Local energies of the spin-1 XYZ J₁–J₂ chain with a field along x

Each site n ∈ ℤ has a spin Sₙ of length 1 (ħ = 1), and

H = Σₙ [−SˣₙSˣₙ₊₁ − 0.75 SʸₙSʸₙ₊₁ − 2 (SᶻₙSᶻₙ₊₁ + SˣₙSˣₙ₊₂) − 1.5 SʸₙSʸₙ₊₂ − 4 SᶻₙSᶻₙ₊₂ − 3 Sˣₙ].

Bound the ground-state energy per site, e, by Barta's inequality with Jastrow functions.

Bounds are rounded outwards (lower ones down, upper ones and ⟨H⟩ up), but a fraction's decimal after ≈ is rounded to the nearest. Gaps come from the printed bounds.

No off-diagonal element in the z basis is positive. The ground state is then nonnegative, so for any ψ > 0, e is an average of the local energy Hψ/ψ per site over configurations, and at least its minimum. For spins of length s and z component m, put ψ = φ Π √binomial(2s, s + m). A step from m to m ± 1 then contributes s ∓ m in place of a square root. In patterns, +, 0 and − are m = 1, 0 and −1.

For φ = 1 the local energy is −9.75 on the repeated pattern +, −6 on 0, −7.25 on +0, −4.75 on ++− and −7.875 on +++0, and a search of all patterns finds nothing lower than −9.75.

For φ = Πₙ u^((Sᶻₙ)²), lowering Sᶻₙ and lowering Sᶻₙ₊₁ multiplies φ by u^(−2Sᶻₙ − 2Sᶻₙ₊₁ + 2); lowering Sᶻₙ and raising Sᶻₙ₊₁, by u^(−2Sᶻₙ + 2Sᶻₙ₊₁ + 2); lowering Sᶻₙ and lowering Sᶻₙ₊₂, by u^(−2Sᶻₙ − 2Sᶻₙ₊₂ + 2); lowering Sᶻₙ and raising Sᶻₙ₊₂, by u^(−2Sᶻₙ + 2Sᶻₙ₊₂ + 2); lowering Sᶻₙ, by u^(−2Sᶻₙ + 1) (with the values before the move).

pattern | local energy | at u = 9/7
+ | −6 − 0.75u⁻² − 3u⁻¹ | −8.7870
0 | −3(u + u²) | −8.8163
+0 | −3 − 0.25u⁻² − 1.5(u⁻¹ + u) − u² | −7.8995
+− | −2 − 2.25u⁻² − 3u⁻¹ | −5.6944

Each piece of the local energy depends on at most three consecutive spins, so a configuration is a path through overlapping words, and the lowest is a cycle. The table shows a few, including the lowest from a search of them all, the pattern 0, so e ≥ −432/49 ≈ −8.8163.

For φ = Πₙ u^((Sᶻₙ)²) v^(SᶻₙSᶻₙ₊₁), lowering Sᶻₙ and lowering Sᶻₙ₊₁ multiplies φ by u^(−2Sᶻₙ − 2Sᶻₙ₊₁ + 2) v^(−Sᶻₙ₋₁ − Sᶻₙ − Sᶻₙ₊₁ − Sᶻₙ₊₂ + 1); lowering Sᶻₙ and raising Sᶻₙ₊₁, by u^(−2Sᶻₙ + 2Sᶻₙ₊₁ + 2) v^(−Sᶻₙ₋₁ + Sᶻₙ − Sᶻₙ₊₁ + Sᶻₙ₊₂ − 1); lowering Sᶻₙ and lowering Sᶻₙ₊₂, by u^(−2Sᶻₙ − 2Sᶻₙ₊₂ + 2) v^(−Sᶻₙ₋₁ − 2Sᶻₙ₊₁ − Sᶻₙ₊₃); lowering Sᶻₙ and raising Sᶻₙ₊₂, by u^(−2Sᶻₙ + 2Sᶻₙ₊₂ + 2) v^(−Sᶻₙ₋₁ + Sᶻₙ₊₃); lowering Sᶻₙ, by u^(−2Sᶻₙ + 1) v^(−Sᶻₙ₋₁ − Sᶻₙ₊₁).

pattern | local energy | at u = 11/9, v = 13/11
+ | −6 − 0.5u⁻²v⁻⁴ − 0.25u⁻²v⁻³ − 3u⁻¹v⁻² | −8.0304
0 | −3u − 0.875u²v⁻¹ − 2u² − 0.125u²v | −7.9810
+0 | −2 − 0.25u⁻² − 1.5u⁻¹ − 0.125v⁻¹ − 0.875(v + u²) − 0.75(uv⁻² + uv²) − 0.0625(u²v⁻⁴ + u²v⁴) | −8.0082
+− | −2 − 1.75u⁻²v³ − 0.5u⁻²v⁴ − 3u⁻¹v² | −8.0149

With words of five spins, the search finds no cycle below the pattern +, so e ≥ −8.0304.

For φ = Πₙ u^((Sᶻₙ)²) v^(SᶻₙSᶻₙ₊₁) w^(SᶻₙSᶻₙ₊₂):

pattern | local energy | at u = 7/6, v = 9/7, w = 6/5
+ | −6 − 0.5u⁻²v⁻⁴w⁻³ − 0.25u⁻²v⁻³w⁻⁴ − 3u⁻¹v⁻²w⁻² | −7.19972
0 | −3u − 0.875u²v⁻¹ − 1.75u²w⁻¹ − 0.25u²w − 0.125u²v | −7.0383
+0 | −2 − 0.25u⁻²w⁻³ − 1.5u⁻¹w⁻² − 0.125v⁻¹w⁻² − 0.875(vw⁻² + u²w⁻¹) − 0.75(uv⁻² + uv²) − 0.0625(u²v⁻⁴w + u²v⁴w) | −7.1325
+− | −2 − 1.75u⁻²v³w⁻⁴ − 0.5u⁻²v⁴w⁻³ − 3u⁻¹v²w⁻² | −6.8506
++0 | −2 − (1/6)(u⁻²v⁻²w⁻¹ + v⁻³w⁻²) − (1/12)(u⁻²v⁻¹w⁻² + v⁻²w⁻³) − 2u⁻¹v⁻¹w⁻¹ − (7/12)w − (7/6)v − 0.5(uv⁻²w⁻² + uv²w²) | −7.1232
+00 | −u⁻¹ − (1/6)v⁻¹ − (1/12)w⁻¹ − (7/12)(w + u²w⁻¹) − (7/6)v − uv⁻¹w⁻¹ − uvw − (1/24)(u²v⁻²w⁻¹ + u²v²w³) − (1/48)(u²v⁻¹w⁻² + u²v³w²) − (7/24)u²v⁻¹ | −7.0755

With words of seven spins, the search finds no cycle below the pattern +, so e ≥ −7.1998.

A matrix-product state of bond dimension 32 gives e ≤ −6.770. Each row below optimizes one factor for every product of z components of its type and of even degree. The factors printed above were simplified, so a row of the same type can do better. A gap is the distance to −6.770 as a fraction of |e| ≈ 6.770.

products | factors | e ≥ | gap | some lowest patterns | ⟨H⟩ in ψ | time
one site | 1 | −8.793 | 30% | +, 0 | −5.729 | 0.01 s
pairs, distance ≤ 1 | 2 | −8.020 | 18% | +, +0, +− | −5.912 | 0.02 s
pairs, distance ≤ 2 | 3 | −7.144 | 5.5% | +, ++0, +00 | −6.288 | 0.06 s
pairs, distance ≤ 3 | 4 | −7.033 | 3.9% | +, +0, +++0 | −6.370 | 0.3 s
degree ≤ 4, distance ≤ 2 | 8 | −7.136 | 5.4% | +, 0, ++0 | −6.290 | 0.09 s
degree ≤ 4, distance ≤ 3 | 17 | −7.002 | 3.4% | +, 0, +0 | −6.380 | 1 s

So local energies and that state give −7.002 ≤ e ≤ −6.770. The lower bound comes from the optimized factors of the row “degree ≤ 4, distance ≤ 3”, by a separate certificate that is not printed. For comparison, locally translation-invariant density matrices on four spins give e ≥ −6.844 (0.1 s), a gap of 0.074, which is 3.1 times narrower than the 0.232 of local energies. Altogether, with those density matrices, −6.844 ≤ e ≤ −6.770.